The anatomy of a DQG certificate for H₂SiSe with Si–Se at 2.5 Å, (10e, 9o)

The model geometry is planar C2v, with these bond lengths in Å: Si–Se 2.08; each Si–H 1.49. Angle: H1–Si–H2 110°. From there Si–Se is set to 2.5 Å, the pieces moving rigidly. H is the Coulomb Hamiltonian of 10 electrons in the 9 natural orbitals of a ¹A₁ CASSCF/def2-SVP solution, with 20 inner orbitals (11 a₁, 1 a₂, 4 b₁, 4 b₂) kept full. This finite model is defined by its integrals in double precision, and its lower bounds say nothing about the continuum.

Orbitals (C2v labels; main atomic weights):
1 (b₂): Se 4p
2 (a₁): σ(Si–H); H 1s 45%, Si 3s 44%
3 (b₂): σ(Si–H); H 1s 59%, Si 3p 38%
4 (a₁): σ(Si–Se); Se 4p 54%, Si 3p 29%
5 (b₁): π(Si–Se); Se 4p 69%, Si 3p 31%
6 (b₁): π*(Si–Se); Si 3p 67%, Se 4p 31%
7 (a₁): σ*(Si–Se); Se 4p 40%, Si 3s 30%
8 (b₂): σ*(Si–H); Si 3p 57%, H 1s 39%
9 (a₁): σ*(Si–Se, Si–H); Si 3p 39%, H 1s 39%

The determinant Φ with occupations |222220000⟩ lies at −2689.4889 hartree. E is H's lowest singlet eigenvalue, in millihartree (mEh) from there, and −E will be called the correlation energy. Which spin and symmetry blocks of the D, Q and G conditions carry the lower bound, and which squares hold its slack?

Energy bounds are rounded outwards (lower ones down, upper ones up). The gaps and percentages that follow come from the printed numbers, except the channels' shares in Φ and Ψ, which are rounded to add up to 100%.

⟨H⟩ is linear in the one- and two-electron density matrices (the moments), so its minimum under conditions that every state obeys is a lower bound, here certified in interval arithmetic. The minimizing moments are called the optimum. With annihilators a, occupations n = a†a and their total N, ⟨B†B⟩ ≥ 0 for any linear combination B of monomials aa (D), a†a† (Q) or a†a (G). For aaa (T1) or a†aa (T2), the three-electron terms cancel in ⟨B†B + BB†⟩ ≥ 0. T2′ is ⟨B†B + CC†⟩ ≥ 0, where C is of type a†aa and B adds single annihilators to it. The moments are spin-invariant, and obey the sum rules ⟨X(N − 10)⟩ = ⟨XS_z⟩ = 0 for X = 1 or a†a. So the 10 electrons form 15 singlet and 30 triplet pairs, and the 8 holes 10 and 18. The singlet operators are P(p,q) = (a_p↑a_q↓ + a_q↑a_p↓)/√2, P(p,p) = a_p↑a_p↓ and C(p,q) = (a†_p↑a_q↑ + a†_p↓a_q↓)/√2, and the triplets are represented by R(p,q) = a_p↑a_q↑ and M(p,q) = a†_p↑a_q↓. Each condition thus splits into a singlet and a triplet channel, which are matrices with a row for each operator.

Full CI (1,408 ¹A₁ functions) gives a state Ψ with the leading weights |222220000⟩ 0.873, |222202000⟩ 0.049, |222111100⟩ 0.026, |222020200⟩ 0.011, |211220011⟩ 0.0038, |211220110⟩ 0.0036 and occupations 1.993, 1.980, 1.972, 1.932, 1.855, 0.147, 0.075, 0.023, 0.022. Ψ proves E ≤ −95.902 and is numerically exact, so a lower bound's gap to that is its own slack. DQG gives E ≥ −116.0 in 0.2 s, a gap of 20.098 mEh, or 21% of the correlation energy.

The multipliers found write H − L = Σ w B†B, with L the bound and w ≥ 0 in mEh, up to the sum rules and the spin average. So in Φ the squares add up to −L = 116 mEh. These are the largest, with the leading terms of each normalized B (all such details are uncertified).
block | terms of B that annihilate Φ | its other terms | w | ⟨B†B⟩ in Φ | product
G singlet A₁ | 0.43 C(4,7) − 0.32 C(9,9) + 0.30 C(5,6) + … | −0.34 C(3,3) − 0.31 C(2,2) + 0.28 C(1,1) + 0.19 C(4,4) + 0.18 C(5,5) + … | 937 | 0.040 | 37.5
G singlet A₁ | 0.51 C(3,8) + 0.40 C(4,9) − 0.33 C(4,7) + … | −0.14 C(3,3) + 0.14 C(4,4) − 0.13 C(6,5) − 0.11 C(7,4) + 0.08 C(8,3) + … | 441 | 0.044 | 19.4
G triplet A₁ | 0.66 M(2,9) + 0.55 M(3,8) + 0.39 M(2,7) + … | −0.08 M(8,3) − 0.07 M(9,2) + 0.04 M(6,5) − 0.04 M(9,4) − 0.03 M(7,2) + … | 537 | 0.016 | 8.59
G triplet B₂ | 0.70 M(3,9) + 0.53 M(2,8) + 0.32 M(3,7) + … | −0.08 M(9,3) − 0.07 M(7,3) − 0.05 M(8,2) + … | 500 | 0.014 | 7.00
That is 62% of the sum.

In Ψ they add up to the gap, and the bound would be exact if every B annihilated Ψ. These are the largest there.
block | terms of B that annihilate Φ | its other terms | w | ⟨B†B⟩ in Ψ | product
G singlet A₁ | 0.43 C(4,7) − 0.32 C(9,9) + 0.30 C(5,6) + … | −0.34 C(3,3) − 0.31 C(2,2) + 0.28 C(1,1) + 0.19 C(4,4) + 0.18 C(5,5) + … | 937 | 0.0024 | 2.25
G singlet B₁ | 0.53 C(4,6) − 0.51 C(2,6) + 0.35 C(5,7) + … | −0.08 C(6,2) + 0.06 C(7,5) + 0.03 C(6,4) + 0.03 C(9,5) | 186 | 0.0070 | 1.30
G singlet A₁ | 0.51 C(3,8) + 0.40 C(4,9) − 0.33 C(4,7) + … | −0.14 C(3,3) + 0.14 C(4,4) − 0.13 C(6,5) − 0.11 C(7,4) + 0.08 C(8,3) + … | 441 | 0.0027 | 1.19
G singlet B₂ | 0.47 C(2,3) + 0.44 C(8,9) + 0.40 C(7,8) + … | −0.04 C(9,3) − 0.02 C(8,4) − 0.02 C(7,3) − 0.01 C(8,2) | 722 | 0.0015 | 1.08
That is 29% of the sum.

Each channel's share of those two sums, over all its squares before rounding, and the bound without it:
channel | rows | in Φ | in Ψ | E ≥ without it | factor on the gap
D singlet | 45 | 8% | 7% | −119.3 | ×1.16
D triplet | 36 | < 1% | 2% | −116.0 | ×1.00
Q singlet | 45 | 13% | 13% | −123.2 | ×1.36
Q triplet | 36 | < 1% | 6% | −117.3 | ×1.06
G singlet | 81 | 60% | 54% | −431 | ×16.7
G triplet | 81 | 19% | 18% | −123.3 | ×1.36

Without the G singlet, the optimum violates G, for example on orbitals 4 [σ(Si–Se)], 5 [π(Si–Se)], 6 [π*(Si–Se)] and 7 [σ*(Si–Se)]. Take B₁ = a†₆↓a₅↓, B₂ = a†₅↑a₆↑ and B₃ = a†₄↑a₇↑.
rounded mean of | Ψ | optimum
B₁†B₁ = n₅↓(1−n₆↓) = n₅↓ − n₅↓n₆↓ | 0.922 | 0.644
B₂†B₂ = (1−n₅↑)n₆↑ = n₆↑ − n₅↑n₆↑ | 0.068 | 0.184
B₃†B₃ = (1−n₄↑)n₇↑ = n₇↑ − n₄↑n₇↑ | 0.028 | 0.154
B₁†B₂ = a†₅↓a₆↓a†₅↑a₆↑ = a†₅↑a†₅↓a₆↓a₆↑ | −0.218 | −0.300
B₁†B₃ = a†₅↓a₆↓a†₄↑a₇↑ = −a†₄↑a†₅↓a₇↑a₆↓ | −0.094 | −0.276
B₂†B₃ = a†₆↑a₅↑a†₄↑a₇↑ = −a†₄↑a†₆↑a₇↑a₅↑ | 0.033 | 0.004
For B = B₁ + B₂ + B₃, the last column gives ⟨B†B⟩ = 0.644 + 0.184 + 0.154 − 2×0.300 − 2×0.276 + 2×0.004 = −0.162, against 0.460 in Ψ.

Without the G triplet, the optimum violates G, for example on orbitals 2, 3 [σ(Si–H)]. Take B₁ = a†₂↑a₂↓ and B₂ = a†₃↑a₃↓.
rounded mean of | Ψ | optimum
B₁†B₁ = (1−n₂↑)n₂↓ = n₂↓ − n₂↑n₂↓ | 0.006 | 0.000
B₂†B₂ = (1−n₃↑)n₃↓ = n₃↓ − n₃↑n₃↓ | 0.005 | −0.001
B₁†B₂ = a†₂↓a₂↑a†₃↑a₃↓ = a†₂↓a†₃↑a₃↓a₂↑ | −0.004 | −0.004
The last column's −0.001 for B₂ is already impossible, and the cross term makes it worse. For B = B₁ + B₂, ⟨B†B⟩ = 0.000 − 0.001 − 2×0.004 = −0.009, against 0.003 in Ψ.

Without the Q singlet, the optimum violates Q, for example on orbital 1 [Se 4p]. For B = a†₁↑a†₁↓, B†B = (1−n₁↑)(1−n₁↓) = 1 − n₁↑ − n₁↓ + n₁↑n₁↓ has the mean 0.001 in Ψ, but −0.013 in that optimum.

Without the D singlet, the optimum violates D, for example on orbitals 5 [π(Si–Se)], 6 [π*(Si–Se)] and 7 [σ*(Si–Se)]. Take B₁ = a₅↓a₅↑, B₂ = a₆↓a₆↑ and B₃ = a₇↓a₇↑.
rounded mean of | Ψ | optimum
B₁†B₁ = n₅↑n₅↓ | 0.911 | 0.905
B₂†B₂ = n₆↑n₆↓ | 0.057 | 0.073
B₃†B₃ = n₇↑n₇↓ | 0.017 | 0.023
B₁†B₂ = a†₅↑a†₅↓a₆↓a₆↑ | −0.218 | −0.231
B₁†B₃ = a†₅↑a†₅↓a₇↓a₇↑ | −0.030 | −0.065
B₂†B₃ = a†₆↑a†₆↓a₇↓a₇↑ | 0.011 | −0.007
For B = B₁ + 3B₂ + 3B₃, the last column gives ⟨B†B⟩ = 0.905 + 9×0.073 + 9×0.023 − 6×0.231 − 6×0.065 − 18×0.007 = −0.133, against 0.287 in Ψ.

Without the Q triplet, the optimum violates Q, for example on orbitals 1 [Se 4p] and 5 [π(Si–Se)]. For B = a†₁↑a†₅↑, B†B = (1−n₁↑)(1−n₅↑) = 1 − n₁↑ − n₅↑ + n₁↑n₅↑ has the mean 0.001 in Ψ, but −0.006 in that optimum.

Dropping a single symmetry block of G gives these lower bounds, and factors on the gap.
symmetry | rows | singlet | triplet
A₁ | 29 | −420 (×16.1) | −122.5 (×1.32)
A₂ | 12 | −116.6 (×1.03) | −116.0 (×1.00)
B₁ | 16 | −120.0 (×1.20) | −116.1 (×1.00)
B₂ | 24 | −123.2 (×1.36) | −117.9 (×1.09)

Adding three-index channels to DQG, one at a time:
added | rows | E ≥ | gap closed | seconds
T1 doublet | 240 | −104.15 | 59% | 0.4
T1 quartet | 84 | −112.48 | 18% | 0.2
T2′ doublet | 738 | −96.870 | 95% | 2.6
T2′ quartet | 324 | −104.37 | 58% | 0.5
all four | 1386 | −96.870 | 95% | 3.4